Casimir inequalities for a spin-½ Heisenberg strip with three sites, two triangles and five hexagons per cell

Each cell n ∈ ℤ has spins aₙ, bₙ and cₙ of length ½ (ħ = 1), and

H = Σₙ [4 (aₙ·bₙ + aₙ·aₙ₊₁ + bₙ·bₙ₊₁ + aₙ·bₙ₊₁) + 3 (bₙ·cₙ₊₁ + cₙ·aₙ₊₂)].

Bound the ground-state energy per cell, e, in exact rationals by adding angular momenta.

Bounds and percentage ranges are rounded outwards (lower ends down, upper ends up), but a fraction's decimal after ≈ is rounded to the nearest. The gap and percentages come from the printed bounds.

Averaged over n, let x = ⟨aₙ·bₙ⟩, y = ⟨aₙ·aₙ₊₁ + bₙ·bₙ₊₁⟩/2, z = ⟨aₙ·bₙ₊₁⟩ and u = ⟨bₙ·cₙ₊₁ + cₙ·aₙ₊₂⟩/2, so that e = 4x + 8y + 4z + 6u. A block here is two groups of spins, with one coupling inside each and one between them. The pairs in a group of total length A add up to [A(A + 1) − Σs(s + 1)]/2, and groups of lengths A ≥ B have a scalar product in [−B(A + 1), AB]. A block's lowest level, averaged over its images under the lattice's symmetries, is a linear inequality on the means, and a linear program combines these.

Single bonds give x ≥ −3/4, y ≥ −3/4, z ≥ −3/4 and u ≥ −3/4, so e ≥ −3 − 6 − 3 − 9/2 = −33/2 = −16.5.

Blocks of three spins:
- (a₁ + b₁ + b₂)² ≥ 3/4 (spin ½ or more) puts its three pairs' sum at or above (3/4 − 3×3/4)/2, so x + y + z ≥ −3/4 (the last optimum had −9/4).
- a₂·(a₁ + a₃) ≥ −½×(1 + 1), so y ≥ −1/2 (was −3/4).
- c₂·(b₁ + a₄) ≥ −½×(1 + 1), so u ≥ −1/2 (was −3/4).
Then e = 4(x + y + z) + 4y + 6u ≥ −3 − 2 − 3 = −8. An optimal point is x = 1/4, y = −1/2, z = −1/2, u = −1/2.

Blocks of four spins:
- b₂·(b₁ + b₃ + c₃) ≥ −½×(3/2 + 1), so 2y + u ≥ −5/4 (was −3/2).
Then e = 4(x + y + z) + 2(2y + u) + 4u ≥ −3 − 5/2 − 2 = −15/2 = −7.5. An optimal point is x = −3/8, y = −3/8, z = 0, u = −1/2. Such blocks of five or six gain nothing in x, y, z and u alone.

Bring in the uncoupled p = ⟨aₙ·cₙ₊₁ + cₙ·bₙ₊₂⟩/2 and q = ⟨aₙ·cₙ₊₂ + cₙ·bₙ₊₃⟩/2, which must cancel in the end:
- With a₂ + b₂ of length 0 or 1, 2 (a₂ + b₂)·(a₁ + b₃ + c₃) + 5 a₂·b₂ is at least 0 − 15/4 = −15/4 or −5 + 5/4 = −15/4, so 5x + 4y + 4z + 2u + 2p ≥ −15/4.
- With a₁ + b₂ of length 0 or 1, 2 (a₁ + b₂)·(b₁ + a₂ + c₃) + 5 a₁·b₂ is at least 0 − 15/4 = −15/4 or −5 + 5/4 = −15/4, so 4x + 4y + 5z + 2u + 2q ≥ −15/4.
- With a₁ + a₂ of length 0 or 1, −2 c₃·(a₁ + a₂) + a₁·a₂ is at least 0 − 3/4 = −3/4 or −1 + 1/4 = −3/4, so y − 2p − 2q ≥ −3/4.
Then e = (4/9)(5x + 4y + 4z + 2u + 2p) + (4/9)(4x + 4y + 5z + 2u + 2q) + 2(2y + u) + (4/9)(y − 2p − 2q) + (20/9)u ≥ −5/3 − 5/3 − 5/2 − 1/3 − 10/9 = −131/18 ≈ −7.2778. An optimal point is x = −1/4, y = −3/8, z = −5/72, u = −1/2, p = 5/36, q = 7/144.

Bring in the uncoupled r = ⟨bₙ·cₙ + cₙ·aₙ₊₁⟩/2 and t = ⟨aₙ·bₙ₊₂⟩, which must cancel in the end:
- With a₁ + a₂ + b₃ + c₃ of length 0, 1 or 2, 4 b₂·(a₁ + a₂ + b₃ + c₃) + a₁·a₂ + a₁·b₃ + a₁·c₃ + a₂·b₃ + a₂·c₃ + b₃·c₃ is at least 0 − 3/2 = −3/2, −4 − 1/2 = −9/2 or −6 + 3/2 = −9/2, so 4x + 5y + 5z + 4u + p + q + r + t ≥ −9/2.
- With a₁ + b₂ + c₂ of length ½ or 3/2, 3 b₁·(a₁ + b₂ + c₂) + a₁·b₂ + a₁·c₂ + b₂·c₂ is at least −9/4 − 3/4 = −3 or −15/4 + 3/4 = −3, so 3x + 3y + z + 3u + p + r ≥ −3.
- With a₁ + a₂ + b₃ of length ½ or 3/2, −3 c₃·(a₁ + a₂ + b₃) + a₁·a₂ + a₁·b₃ + a₂·b₃ is at least −3/4 − 3/4 = −3/2 or −9/4 + 3/4 = −3/2, so y + z − 3p − 3q − 3r + t ≥ −3/2.
- With a₁ + c₃ of length 0 or 1, −2 b₃·(a₁ + c₃) + a₁·c₃ is at least 0 − 3/4 = −3/4 or −1 + 1/4 = −3/4, so q − 2r − 2t ≥ −3/4.
Then e = (7/10)(4x + 5y + 5z + 4u + p + q + r + t) + (2/5)(3x + 3y + z + 3u + p + r) + (1/10)(y + z − 3p − 3q − 3r + t) + (7/5)(2y + u) + (2/5)(y − 2p − 2q) + (3/5)u + (2/5)(q − 2r − 2t) ≥ −63/20 − 6/5 − 3/20 − 7/4 − 3/10 − 3/10 − 3/10 = −143/20 = −7.15. An optimal point is x = −17/80, y = −3/8, z = −3/40, u = −1/2, p = 9/80, q = 3/40, r = 9/40, t = 3/16.

All two-group blocks of up to six among nine consecutive spins (ordered a₁, b₁, c₁, a₂, …), with 16 unknowns, give e ≥ −6.4963 from 14 inequalities, a separate certificate that is not printed. The uncoupled p, q, r and t were picked with hindsight, by trying subsets of the means in this program's certificate.

From above, take products of blocks in which two groups at full length are coupled to their least total spin. The projection theorem gives the moments, and a bond between blocks has their product. Periods of 1, 2 and 3 cells were searched.
- Single spins, repeated every two cells: point a₁, b₂, c₂ up and b₁, c₁, a₂ down. Then x = −1/4, y = −1/4, z = 1/4 and u = −1/4, so e ≤ −7/2 = −3.5.
- Pairs, repeated every two cells: couple b₁ with c₂ to a singlet, so that ⟨b₁·c₂⟩ = −3/4; likewise c₁ with a₃; likewise a₂ with b₂. Then x = (0 − 3/4)/2 = −3/8, y = 0, z = 0 and u = (−2×3/4 + 2×0)/4 = −3/8, so e ≤ −15/4 = −3.75.
- Up to four spins, repeated every two cells: couple c₁ + b₃ (spin 1) with a₃ to total spin ½, pointing up, so that, for example, ⟨c₁·a₃⟩ = −1/2, ⟨cᶻ₁⟩ = 1/3 and ⟨aᶻ₃⟩ = −1/6; likewise c₂ + b₄ with a₄, pointing down. Then x = −1/2, y = (−2×1/36 − 2×1/9)/4 = −5/72, z = 1/18 and u = (−2×1/9 − 2×1/2)/4 = −11/36, so e ≤ −25/6 ≈ −4.1667.

Numerically, locally translation-invariant density matrices on 11 spins certify e ≥ −5.932 (1 s for the best cluster tried), and a matrix-product state of bond dimension 32 certifies e ≤ −5.594 (1 s). The gap between the rational bounds −6.4963 (from all two-group blocks) and −25/6 is 2.33, about 42% of |e| ≈ 5.594. By the numerical bounds, the rational lower bound's own error is 24 to 39% of that gap.

The matrix-product state has x = −0.180, y = −0.316, z = 0.027, u = −0.409, p = 0.102, q = −0.030, r = 0.190 and t = 0.005 (uncertified). Its excess over −143/20 is the sum of each inequality's slack times its multiplier:

inequality | slack | multiplier | product
4x + 5y + 5z + 4u + p + q + r + t ≥ −9/2 | 0.966 | 7/10 | 0.676
3x + 3y + z + 3u + p + r ≥ −3 | 0.604 | 2/5 | 0.242
y + z − 3p − 3q − 3r + t ≥ −3/2 | 0.430 | 1/10 | 0.043
2y + u ≥ −5/4 | 0.209 | 7/5 | 0.293
y − 2p − 2q ≥ −3/4 | 0.290 | 2/5 | 0.116
u ≥ −1/2 | 0.091 | 3/5 | 0.055
q − 2r − 2t ≥ −3/4 | 0.330 | 2/5 | 0.132

These products, from the rounded means, add up to 1.557.

With coupling J on the u bonds, e = 4x + 8y + 4z + 2Ju. Leaving out the uncoupled pairs, the inequalities above give:

J | optimal x, y, z, u | e ≥
0 to 1 | −1/4, −1/2, 0, −1/4 | −5 − (1/2)J
1 to 16 | −1/4, −3/8, −1/8, −1/2 | −9/2 − J